Closing an energy window from both sides: the valence electrons of BeC²⁺ at 2.90 Å

BeC²⁺, with its nuclei 2.90 Å apart along z. We keep 4 electrons in 8 localized ROHF/cc-pVDZ orbitals of the triplet, and freeze the other 4. Filled in the mean field: 1 = s(C). Half filled: 2 = px(C), 3 = σ(Be–C). Empty: 4 = σ*(Be–C), 5 = py(C), 6 = sp(Be), 7 = py(Be), 8 = px(Be).

H = Σ h_pq E_pq + ½ Σ (pq|rs)(E_pq E_rs − δ_qr E_ps), where E_pq = a_p†a_q + b_p†b_q, and a and b annihilate up and down electrons. Our bounds are for this finite model, defined by these rounded integrals, with h_pq = h_qp, (pq|rs) = (qp|rs) = (rs|pq) and all others zero. Repulsion integrals under 4 were replaced by their mean field. All energies are in millihartree.
h11 = −2678, h22 = −2356, h33 = −1638, h44 = −2181, h55 = −2310, h66 = −1172, h77 = −1198, h88 = −1200, h13 = 42, h14 = 74, h16 = −40, h28 = 34, h34 = 319, h36 = 107, h46 = 2, h57 = −20
(11|11) = 603, (11|22) = 605, (11|33) = 270, (11|44) = 541, (11|55) = 584, (11|66) = 166, (11|77) = 174, (11|88) = 175, (22|22) = 656, (22|33) = 260, (22|44) = 526, (22|55) = 568, (22|66) = 161, (22|77) = 169, (22|88) = 171, (33|33) = 380, (33|44) = 292, (33|55) = 256, (33|66) = 312, (33|77) = 331, (33|88) = 331, (44|44) = 529, (44|55) = 509, (44|66) = 190, (44|77) = 202, (44|88) = 202, (55|55) = 611, (55|66) = 160, (55|77) = 169, (55|88) = 169, (66|66) = 401, (66|77) = 332, (66|88) = 332, (77|77) = 366, (77|88) = 328, (88|88) = 366
(12|12) = 125, (13|13) = 24, (14|14) = 105, (15|15) = 120, (23|23) = 6, (24|24) = 29, (25|25) = 32, (34|34) = 73, (35|35) = 6, (36|36) = 47, (37|37) = 57, (38|38) = 56, (45|45) = 28, (46|46) = 6, (47|47) = 12, (48|48) = 12, (67|67) = 26, (68|68) = 26, (78|78) = 19
(11|13) = −29, (11|14) = −25, (11|16) = 22, (11|28) = −19, (11|34) = −125, (11|36) = −38, (11|46) = −17, (22|13) = −35, (22|14) = −18, (22|16) = 24, (22|28) = −22, (22|34) = −122, (22|36) = −36, (22|46) = −16, (33|13) = 21, (33|14) = −22, (33|16) = −6, (33|34) = 43, (33|36) = −42, (33|46) = −15, (44|13) = −22, (44|14) = −17, (44|16) = 17, (44|28) = −14, (44|34) = −107, (44|36) = −37, (44|46) = −17, (55|13) = −33, (55|14) = −16, (55|16) = 22, (55|28) = −18, (55|34) = −116, (55|36) = −35, (55|46) = −15, (55|57) = −4, (66|13) = 19, (66|14) = −17, (66|16) = −5, (66|28) = 4, (66|34) = 60, (66|36) = 33, (66|46) = 7, (77|13) = 20, (77|14) = −17, (77|16) = −6, (77|28) = 5, (77|34) = 67, (77|36) = 5, (88|13) = 20, (88|14) = −17, (88|16) = −6, (88|28) = 6, (88|34) = 67, (88|36) = 5
(12|18) = −5, (12|23) = −13, (12|24) = −4, (12|26) = 8, (12|38) = 9, (13|14) = −42, (13|16) = −4, (13|34) = 22, (13|36) = −7, (14|34) = −10, (14|36) = 7, (14|46) = 7, (15|35) = −12, (15|37) = 8, (15|56) = 7, (16|34) = −9, (23|24) = −11, (28|34) = 8, (35|45) = −10, (36|46) = 14, (37|47) = 26, (37|67) = 15, (38|48) = 26, (38|68) = 15, (47|67) = 7, (48|68) = 7

We want a narrow window on the energy E of the lowest triplet. Is the lower bound or the trial state more at fault? The variational 2-RDM (two-electron reduced density matrix) lower bound, or bootstrap, is a semidefinite program. Its unknowns are the one- and two-body moments (expectation values), and it minimizes ⟨H⟩ under conditions that the true state meets. The moments that it finds, the minimizer, need not be those of any state. They can be taken real, and averaged over spin rotations and the changes of orbitals' signs that leave H unchanged. For an open shell, averaging over rotations makes the program smaller but the bound weaker. We start with the sum rules ⟨N⟩ = 4, ⟨E_pq N⟩ = 4⟨E_pq⟩ and ⟨S²⟩ = 2, and with ⟨O†O⟩ ≥ 0 for every O that removes two electrons (the P condition), adds two (Q) or moves one (G). At each step we try further conditions, going on to larger ones, up to a limit, if none gains much. We shortlist them by their results, and from that list keep the cheapest that gains at least nine tenths as much as the best. We then try some larger trial states, and take the smallest that would gain more than that condition did. As if full CI were out of reach, we allow at most 321 coefficients.

For orbital 1, say, α1 = a1†a1, β1 = b1†b1, α1′ = 1 − α1, n1 = E11, m1 = 2 − n1, q1 = n1 − 1, S1 is its spin, and z1 and s1 project on zero and single occupation. A configuration lists the number of electrons in each orbital. The upper bound comes from a cheap configuration-interaction (CI) trial state, here CI in the configurations 21100000, 01102000, 01120000, 11110000, 01210000, 11010100, 11002000, 20010001, 11020000 and 11001010, at −6928.351. Its main configurations, with their weights rounded down, are 21100000 95.3%, 01102000 2.0%, 01120000 1.4%, 11110000 0.53%, 01210000 0.27%, 11002000 0.08%. We start from the minimizer's likeliest configuration, and add others, now and later, in order of their gains in perturbation theory. Numbers are computed in floating point unless they are called proved. Proved bounds are rounded outwards. Unproved energies and gains can be off by 1 in their last digit, as we round them so that they add up. Working uses the printed numbers, an expectation value given without working uses the unrounded moments, and a 0 may be a small number rounded.

Step 1. P, Q and G give −6951.296, which leaves a gap of 22.945. We show a few of the moments, rounded, in units of 10⁻⁴. We mostly pick ones that differ a lot from the trial state's, or that a test below depends on.
moment | meaning | trial state | minimizer
q2 | excess electrons in px(C) | −6 | −3947
q3 | excess electrons in σ(Be–C) | 0 | 620
s2 | px(C) singly occupied | 9994 | 5773
z1 | s(C) empty | 383 | 872
m1q3 | holes in s(C) times excess electrons in σ(Be–C) | 34 | −581
S1·S2 | spin correlation of s(C) and px(C) | 17 | 368
E43 | an electron from σ(Be–C) to σ*(Be–C) | −77 | −1507
Against the trial state, the minimizer changes the terms of H that move no electrons by +54.72. Among the others, it saves most on moving an electron from σ(Be–C) to σ*(Be–C) (−34.57), then a pair from s(C) to px(C) (−27.52).

Erdahl's T1 condition is ⟨O†O + OO†⟩ ≥ 0 for any sum O of products of three annihilators. The three-body terms cancel. T2 is like T1, but for products of a creator followed by two annihilators. The negative eigenvalues of the whole T1 matrix, over spin orbitals, add up to −3005 in those units, with most weight on products of the orbitals 125 (23%), 334 (20%), 124 (17%) and 122 (10%). Those of T2 add up to −9006, led by 1†12 (10%), 1†13 (9%), 1†14 (8%) and 3†12 (7%).

To find the numbered tests, we scan thousands of simple inequalities at the minimizer, and pick a few that it breaks, favouring short ones with a large estimated gain.

(1) An orbital that is empty or doubly occupied acts as a spin ½ (Anderson's pseudospin), which adding a pair flips. W = ¼[(n1 − 1)(n3 − 1) + (E13² + E31²)] is a product of the pseudospins of s(C) and σ(Be–C). It is ¼ or −¾ if neither is singly occupied, and otherwise 0. So W ≤ ¼(1 − s3).
⟨¼(1 − s3) − W⟩ = ⟨¼ − ¼ q3 − ¼ s3 + ¼ m1q3 − ½ E31²⟩ = 2500 − ¼(620) − ¼(9288) + ¼(−581) − ½(196) ≈ −220, which is impossible. The trial state gives 22.3.

(2) X = β1′ + β2 − α1′ takes integer values, so X(X − 1) ≥ 0.
⟨½X(X − 1)⟩ = ⟨α1′ − α1′β1′ − α1′β2 + β1′β2⟩ = 947 − 872 − 695 + 450 = −170, which is impossible. The trial state gives 26.2.

Braces limit O to some orbitals. Three sets in braces give the orbitals for each of O's three factors. Doublet or quartet limits O to that spin. We can ask that a few orbitals have a positive reduced density matrix, with only the electron numbers and spins that the other orbitals can complete. Its higher moments are new unknowns, shared with any other condition on those orbitals. Three-positivity is ⟨O†O⟩ ≥ 0 for every O with terms of degree one and three, with the three-body moments as new unknowns.
A condition's cost is its number of Lagrange multipliers: one for an equation or inequality, and r(r + 1)/2 for each spin block with r rows, which makes 6304 for P, Q and G. Its least eigenvalue is that of its matrix at the current minimizer, in the moments' units, with a row for each distinct product of operators. Its gain is the rise in the bound when we add it and solve again. A density matrix has a row for each allowed state. Higher moments are chosen to make the least eigenvalue as large as possible, even where kept conditions share them.
To search for good orbitals for a type of condition, we estimate the gains of many choices, solve with up to three of the most promising, and list the best. Other candidates may just take the orbitals of a numbered test. In all we solve with 11 conditions, and list 8.
condition | cost | least eigenvalue | gain
(1) alone | 1 | – | 1.457
(2) alone | 1 | – | 0.774
density matrix of {1,2} | 14 | −165 | 2.980
(1) for every choice of orbitals | 56 | – | 1.457
density matrices of {1,2,3}, {1,2,5} and {1,3,4} | 231 | −116 | 16.881
T2 on {1,2,5} | 423 | −459 | 6.153
doublet T2 on {1,4}†{1,3,4}{1,2,3,4,5} | 903 | −434 | 9.527
three-positivity on {1,3,4} | 1094 | −258 | 6.139
We keep the density matrices of {1,2,3}, {1,2,5} and {1,3,4}, and the gap falls to 6.064.

We can also lower the upper bound. The trial state has 16 coefficients, one for each spin-adapted configuration, and we try some with more.
trial state | coefficients | fall in energy
the same CI with 11200000, 12000001, 11100100, 01110100, 01101010, 02100001, 20100001 and 00012001 added | 30 | 0.665
CI with at most two singly occupied orbitals | 168 | −1.957
multireference CISD (up to two electrons moved from 21100000 or 01102000) | 233 | 0.733
multireference CISD (up to two electrons moved from 21100000, 01102000 or 01120000) | 279 | 0.766
The condition gained more, so the trial state stays.

Step 2.
moment | meaning | trial state | minimizer
q2 | excess electrons in px(C) | −6 | −1412
s2 | px(C) singly occupied | 9994 | 8480
m1n5 | holes in s(C) times electrons in py(C) | 855 | 1330
S3·S5 | spin correlation of σ(Be–C) and py(C) | 0 | 307
E21² | a pair from s(C) to px(C) | 0 | −493

The negative eigenvalues of T1 add up to −461, led by 145 (27%), 135 (25%), 155 (18%) and 116 (9%). Those of T2 add up to −1878, led by 1†13 (6%), 3†15 (6%), 1†14 (6%) and 1†15 (6%).

(3) While py(C) holds one electron, the other orbitals have spin ½ or 3/2, to make 1 in all. Then S5·S = ½(S² + S5² − (S − S5)²) is 1 or −½. So S5·S ≤ s5.
⟨S5·S⟩ = ⟨¾ s5 + S1·S5 + S2·S5 + S3·S5 + S4·S5 + S5·S6 + S5·S7 + S5·S8⟩ = ¾(1168) + 39 + 32 + 307 + 111 + 0 + (−3) + 1 = 1363
⟨s5 − S5·S⟩ = 1168 − 1363 = −195, which is impossible. The trial state gives 1.6.

(4) This tests the spins and occupations of s(C), σ*(Be–C) and py(C) with the T1 operators u = a1a4b5 and v = a1b4a5, writing (u,v) for ⟨u†v + vu†⟩.
(u,u) = ⟨α1α4β5 + α1′α4′β5′⟩ = ⟨α1′ − α1′α4 − α1′β5 + α4β5⟩ = 538 − 243 − 346 + 76 = 25
(v,v) = ⟨α1β4α5 + α1′β4′α5′⟩ = ⟨α1′ − α1′β4 − α1′α5 + β4α5⟩ = 538 − 264 − 320 + 76 = 30
(u,v) = ⟨−a4†b5†b4a5⟩ = 74
For O = u − v, (O,O) = 25 + 30 − 2(74) = −93, which is impossible. The trial state gives 59.

We solve with 18 conditions, and list 9. From a long list like this one we also drop some at random, but never the best of all.
condition | cost | least eigenvalue | gain
(3) alone | 1 | – | 0.366
(3) for every choice of orbitals | 8 | – | 0.861
density matrix of {1,4,5} | 77 | −4.5 | 0.147
density matrices of {1,3,5}, {1,4,5}, {1,4,6} and {3,4,5} | 308 | −12 | 1.234
T2 on {1,3,5} | 423 | −82 | 0.236
density matrix of {1,3,4,5} | 427 | −8.7 | 1.690
density matrices of {1,3,4,5} and {1,3,4,6} | 854 | −8.7 | 2.356
doublet T2 on {1,4}†{1,3,4}{1,2,3,4,5} | 903 | 4.8 | 0.000
T1 on {1,2,3,4,5,6} | 2695 | −84 | 0.565
The last addition has cut the gain of doublet T2 on {1,4}†{1,3,4}{1,2,3,4,5} from 9.527 to 0.000. We keep the density matrices of {1,3,4,5} and {1,3,4,6}, and the gap falls to 3.708.

trial state | coefficients | fall in energy
the same CI with 11200000 and 12000001 added | 18 | 0.437
the same CI with 11200000, 12000001, 11100100 and 01110100 added | 24 | 0.569
CISD (up to two electrons moved from 21100000) | 163 | 0.699
multireference CISD (up to two electrons moved from 21100000 or 01102000) | 233 | 0.733
The condition gained more, so the trial state stays.

Step 3.
moment | meaning | trial state | minimizer
q2 | excess electrons in px(C) | −6 | −1482
s2 | px(C) singly occupied | 9994 | 8403
S2·S4 | spin correlation of px(C) and σ*(Be–C) | 22 | 89
S3·S5 | spin correlation of σ(Be–C) and py(C) | 0 | 336
E21² | a pair from s(C) to px(C) | 0 | −547
Against the trial state, the minimizer changes the terms of H that move no electrons by +9.52. Among the others, it saves most on moving a pair from s(C) to px(C) (−6.84), then an electron from σ(Be–C) to σ*(Be–C) (−3.12), then a pair from s(C) to σ*(Be–C) (−2.39).

The negative eigenvalues of T1 add up to −84, led by 123 (49%), 124 (28%), 116 (10%) and 117 (4%). Those of T2 add up to −501, led by 4†24 (18%), 1†12 (6%), 3†12 (5%) and 4†23 (5%).

(5) Let T = S2 + S5, the spin of px(C) and py(C), and R = S − T. They must couple to spin 1, so T·S = ½(S² + T² − R²) is 0 if T² = 0, and otherwise has these ranges: T² = ¾, −½ to 1; T² = 2, −1 to 2. So 4 T² − 3 T·S ≥ 0.
⟨T²⟩ = ⟨¾ s2 + ¾ s5 + 2 S2·S5⟩ = ¾(8403) + ¾(1433) + 2(0) = 7377
⟨T·R⟩ = ⟨S1·S2 + S2·S3 + S2·S4 + S2·S6 + S2·S7 + S2·S8 + S1·S5 + S3·S5 + S4·S5 + S5·S6 + S5·S7 + S5·S8⟩ = 19 + 2060 + 89 + (−5) + 0 + (−3) + 7 + 336 + 12 + 0 + 0 + 1 = 2516
With T·S = T² + T·R, ⟨4 T² − 3 T·S⟩ = ⟨T² − 3 T·R⟩ = 7377 − 3(2516) = −171, which is impossible. The trial state gives 25.5.

(6) The spin of px(C) can couple to σ*(Be–C) only while that holds one electron, and S2·S4 is −¾ in a singlet and ¼ in a triplet. So S2·S4 ≤ ¼ s4.
⟨¼ s4 − S2·S4⟩ = ¼(213) − 89 ≈ −36, which is impossible. The trial state gives 2.

We solve with 11 conditions, and list 9.
condition | cost | least eigenvalue | gain
(5) alone | 1 | – | 0.189
(6) alone | 1 | – | 0.056
(5) for every choice of orbitals | 28 | – | 0.338
(6) for every choice of orbitals | 56 | – | 0.056
density matrices of {1,2,4}, {2,3,4}, {2,4,6} and {2,4,8} | 308 | −8.7 | 0.856
density matrix of {1,3,4,5} | 427 | 0 | 0.000
quartet T2 on {1,2,3,4,5} | 1275 | 12 | 0.000
quartet T1 | 1596 | 67 | 0.000
doublet T2 on {1,2,3,4,6,8}†{1,2,3,4}{1,2,3,4} | 4656 | −53 | 0.177
We keep the density matrices of {1,2,4}, {2,3,4}, {2,4,6} and {2,4,8}, and the gap falls to 2.852.

trial state | coefficients | fall in energy
the same CI with 11200000 and 12000001 added | 18 | 0.437
the same CI with 11200000, 12000001, 11100100, 01110100, 01101010, 02100001, 20100001 and 00012001 added | 30 | 0.665
CISD (up to two electrons moved from 21100000) | 163 | 0.699
multireference CISD (up to two electrons moved from 21100000, 01102000 or 01120000) | 279 | 0.766
The condition gained more, so the trial state stays.

We stop here, as the conditions' gains have become small next to their total so far.

T2′ extends T2 by letting each of its two squares add its own single annihilators, on any of the same orbitals, to O.
These three additions cost 1393. Leaving out each addition in turn would lose 3.004, 2.498 and 0.856. For comparison, with the last trial state, P, Q and G would leave 18.435 with all of T1 at a cost of 15792, or 5.891 with all of T2′ at a cost of 164856.

For the member of the multiplet with Sz = S, which S₊ annihilates, instead of the average over rotations, P, Q and G alone would cost 18200 and leave an energy gap of 1.075.

For the conditions that we kept, the Lagrange multipliers write H as a constant plus terms with nonnegative expectation values (a sum-of-squares certificate, too long to print). Rounding them and the trial state, checking in exact arithmetic and rounding the result outwards proves −6931.204 ≤ E ≤ −6928.351.
Evaluating the certificate in the trial state shows where the remaining gap is, rounded so as to add up: 0.211 in P, 0.670 in Q, 1.053 in G, 0.350 in the density matrices of {1,2,3}, {1,2,5} and {1,3,4}, 0.415 in the density matrices of {1,3,4,5} and {1,3,4,6} and 0.153 in the density matrices of {1,2,4}, {2,3,4}, {2,4,6} and {2,4,8}. Full CI, which is affordable here, gives −6929.118, so 0.767 of the gap is the trial state's own error.